A four-state model of the dipole moment μ_z of AsH₂Cl, bounded by hand

AsH₂Cl has the mirror plane yz, with z pointing from As to Cl and the AsH₂ bisector tilted by ω from −z towards +y. It has As–H = 1.54 Å, As–Cl = 2.22 Å, ∠HAsH = 91° and ω = 82°. Take the Coulomb Hamiltonian Ĥ of 10 electrons (42 more are frozen) in 8 orbitals: 6a″² 17a′² 18a′² 7a″² 19a′² of Hartree–Fock (RHF) in cc-pVDZ, and the 3 virtual combinations closest to the STO-3G space. A is the dipole moment μ_z, Σqz over all charges q, about the centre of nuclear charge (in D).

Keep only the RHF determinant Φ and the normalized parts 17a′² → 20a′² of ĤΦ, 19a′ → 20a′ of AΦ and 6a″² → 8a″² of ĤΦ. In that order, rounding defines a finite model. With rows separated by semicolons, the energy above Φ's, in 0.01 Eh, is
H = [0, 6, 0, 7; 6, 88, 6, 0; 0, 6, 29, 0; 7, 0, 0, 112],
and A = −2.509 + 0.1B, with
B = [0, 0, 30, 0; 0, 67, 0, 0; 30, 0, −6, 0; 0, 0, 0, 36].
Enclose ⟨B⟩ in the lowest eigenvector ψ of H, whose eigenvalue is E₀. Bounds are rounded outwards.

The bounds on s² and 2sΔ, and the second proof's energy U, are rounded up before they are used. Widths and the percentage come from the printed numbers.

Without its first row and column, H has Gershgorin discs that start at 88 − 6 = 82, 29 − 6 = 23 and 112. By interlacing, its second eigenvalue is at least β = 23. The discs of B give −36 ≤ B ≤ 67. A trial vector with mean energy U and variance σ² is within an angle of ψ whose sine s obeys s² ≤ σ²/(σ² + (β − U)²). If B has mean b and variance Δ² in it, splitting ψ along and across it gives b − 2sΔ − s²(b + 36) ≤ ⟨B⟩ ≤ b + 2sΔ + s²(67 − b).

Φ itself has U = b = 0, σ² = 6² + 7² = 85 and Δ² = 30² = 900. So s² ≤ 85/(85 + 23²) ≈ 0.139, 2sΔ ≤ 22.4, and ⟨B⟩ lies in [−28, 32].

First-order perturbation theory gives (1, −6/88, 0/29, −7/112), and 20 times that rounds to v = (20, −1, 0, −1). Then v·v = 402, Hv = (−13, 32, −6, 28) and Bv = (0, −67, 600, −36), so U = −320/402 ≈ −0.79602, σ² = 2013/402 − U² ≈ 4.3738, b = 103/402 ≈ 0.256 and Δ² = 365785/402 − b² ≈ 909.8. So s² ≤ 4.3738/(4.3738 + 23.796²) ≈ 0.00767, 2sΔ ≤ 5.29, and ⟨B⟩ lies in [−6, 7].

Correcting each entry but the first by its residual over H_ii − U gives (20, −1 − 31.2/88.8, 6/29.8, −1 − 27.2/112.8), and 5 times that rounds to v = (100, −7, 1, −6). Then v·v = 10086, Hv = (−84, −10, −13, 28) and Bv = (30, −469, 2994, −216), so U = −8511/10086 ≈ −0.8438430, σ² = 8109/10086 − U² ≈ 0.091915, b = 10573/10086 ≈ 1.048 and Δ² = 9231553/10086 − b² ≈ 914.2. So s² ≤ 0.091915/(0.091915 + 23.844²) ≈ 0.000162, 2sΔ ≤ 0.770, and ⟨B⟩ lies in [0.2, 1.9].

A second proof needs no gap. If H + λB − L is positive, its mean in ψ gives λ⟨B⟩ ≥ L − E₀ ≥ L − U, with U = −0.8438 from the last v. Each L is just under the lowest eigenvalue of H + λB, found numerically, at the best of 12 round λ of each sign. For λ = 0.005 and L = −0.8395 that matrix is [0.8395, 6, 0.15, 7; 6, 89.1745, 6, 0; 0.15, 6, 29.8095, 0; 7, 0, 0, 113.0195]. Eliminating from the last row up, exactly but shown rounded, leaves [0.40595, 6, 0.15; 6, 89.1745, 6; 0.15, 6, 29.8095], then [0.40519, 5.96981; 5.96981, 87.96683], and finally 0.40519 − 5.96981²/87.96683 ≈ 5×10⁻⁵. All pivots are positive, so ⟨B⟩ ≥ (−0.8395 + 0.8438)/0.005 = 0.86.

For λ = −0.005 and L = −0.8522 that matrix is [0.8522, 6, −0.15, 7; 6, 88.5172, 6, 0; −0.15, 6, 29.8822, 0; 7, 0, 0, 112.6722]. Eliminating from the last row up, exactly but shown rounded, leaves [0.41731, 6, −0.15; 6, 88.5172, 6; −0.15, 6, 29.8822], then [0.41656, 6.03012; 6.03012, 87.31247], and finally 0.41656 − 6.03012²/87.31247 ≈ 0.0001. All pivots are positive, so ⟨B⟩ ≤ (−0.8522 + 0.8438)/(−0.005) = 1.68.

The second proof's interval is 2.1 times narrower than the first proof's best. Together they put ⟨B⟩ in [0.86, 1.68], and this model's ⟨A⟩ in [−2.423, −2.341] D. Diagonalization (uncertified) gives E₀ = −0.8450, a second eigenvalue of 28.4 against β = 23, and ⟨B⟩ = 1.266, of whose size the width is 65%. With all ¹A′ states of these orbitals, ⟨A⟩ would be −2.15; the bounds cover neither the truncation nor the rounding.